Building the Kantorovich potential of three electrons on 12 sites of a simple cubic lattice

A finite lattice model has three electrons, at most one per site. The sites are A (1,0,0), B (1,0,1), C (2,0,1), D (0,1,1), E (1,1,1), F (2,1,1), G (0,2,1), H (1,0,2), J (2,0,2), K (2,1,2), L (2,0,3), M (2,1,3). The Coulomb pair energy 60/r is rounded to w = 60, 42, 35, 30, 27, 24, 21, 20, 19, 18, 17 at squared distances r² = 1, 2, 3, 4, 5, 6, 8, 9, 10, 11, 12. The mean occupations are ρ = A 0.3, B 0.3, C 0.1, D 0.2, E 0.1, F 0.3, G 0.1, H 0.2, J 0.4, K 0.2, L 0.4, M 0.4. A plan is a mixture of configurations (lists of occupied sites) with these means, and V is the least mean repulsion of any plan. No quantum state with these occupations has less.

The pair energies are
   B  C  D  E  F  G  H  J  K  L  M
A 60 42 35 42 35 24 30 27 24 19 18
B    60 42 60 42 27 60 42 35 27 24
C       27 42 60 21 42 60 42 30 27
D          60 30 60 35 24 27 20 21
E             60 42 42 35 42 24 27
F                27 35 42 60 27 30
G                   24 20 24 17 20
H                      60 42 42 35
J                         60 60 42
K                            42 60
L                               60

Given any potential u on the sites, call a configuration's repulsion minus its sum of u its net energy. If c is the lowest of the 220 net energies, averaging gives V ≥ c + Σ u_i ρ_i. Start from u = 0. The lowest configuration is AGL, so V ≥ c = 24 + 19 + 17 = 60.

If every lowest configuration has at most k electrons in a set S, but ρ(S) > k, raising u on S by δ gains δ(ρ(S) − k), until a fuller configuration ties. Each step scans many sets for an S with a large gain. It lists the configurations that are lowest, then one that ties with them soonest and its present net energy.
1. S = BEFHJK has ρ = 1.5 but gets none from AGL. AGJ has 1 there, at 71, so δ = 11. Now u = (0, 11, 0, 0, 11, 11, 0, 11, 11, 11, 0, 0), c = 60, V ≥ 76.5.
2. S = ABCDEHJKLM has ρ = 2.6 but gets at most 2 from AGJ, AGL, BGL, BGM, FGL. AHM has 3 there, at 83 − 11 = 72, so δ = 12. Now u = (12, 23, 12, 12, 23, 11, 0, 23, 23, 23, 12, 12), c = 36, V ≥ 83.7.
3. S = BCEFHJKLM has ρ = 2.4 but gets at most 2 from AGJ, AGL, AHM, BGL, BGM. BKL has 3 there, at 104 − 23 − 23 − 12 = 46, so δ = 10. Now u = (12, 33, 22, 12, 33, 21, 0, 33, 33, 33, 22, 22), c = 16, V ≥ 87.7.
4. S = ABDFJ has ρ = 1.5 but gets at most 1 from AHM, BGL, BGM, BKL, EHM, EJM. AJM has 2 there, at 87 − 12 − 33 − 22 = 20, so δ = 4. Now u = (16, 37, 22, 16, 33, 25, 0, 33, 37, 33, 22, 22), c = 12, V ≥ 89.7.
5. S = CFGHJKLM has ρ = 2.1 but gets at most 2 from AHM, AJM, BDM, BFL, BFM, BGL, BGM, BJM, BKL, DJM, EJM. FHM has 3 there, at 100 − 25 − 33 − 22 = 20, so δ = 8. Now u = (16, 37, 30, 16, 33, 33, 8, 41, 45, 41, 30, 30), c = −4, V ≥ 90.5.
6. S = ACDEFGK has ρ = 1.3 but gets at most 1 from AHM, AJM, BFL, BFM, BGL, BGM, BJM, BKL, DJM, EJM, FHM. AHK has 2 there, at 96 − 16 − 41 − 41 = −2, so δ = 2. Now u = (18, 37, 32, 18, 35, 35, 10, 41, 45, 43, 30, 30), c = −6, V ≥ 91.1.
7. S = CHJL has ρ = 1.1 but gets at most 1 from AHK, AHM, AJM, AKL, BFL, BFM, BGL, BGM, BKL, DFL, DJM, EJM, FHM. CGL has 2 there, at 68 − 32 − 10 − 30 = −4, so δ = 2. Now u = (18, 37, 34, 18, 35, 35, 10, 43, 47, 43, 32, 30), c = −8, V ≥ 91.3.

The lowest configurations can now be mixed into ρ, and such a plan attains the bound:
probability | configuration | repulsion | sum of u
0.3 | BFL | 42 + 27 + 27 = 96 | 104
0.2 | AHK | 30 + 24 + 42 = 96 | 104
0.2 | DJM | 24 + 21 + 42 = 87 | 95
0.1 | AJM | 27 + 18 + 42 = 87 | 95
0.1 | CGL | 21 + 30 + 17 = 68 | 76
0.1 | EJM | 35 + 27 + 42 = 104 | 112
Hence V = 0.3·96 + 0.2·96 + 0.2·87 + 0.1·87 + 0.1·68 + 0.1·104 = 91.3, which is 62.78 below the mean field, Σ_{i<j} w_ij ρ_i ρ_j = 154.08. Relative to that 62.78, the gap was 50% initially, 12% after step 2, 2.5% after step 4 and 0.32% after step 6.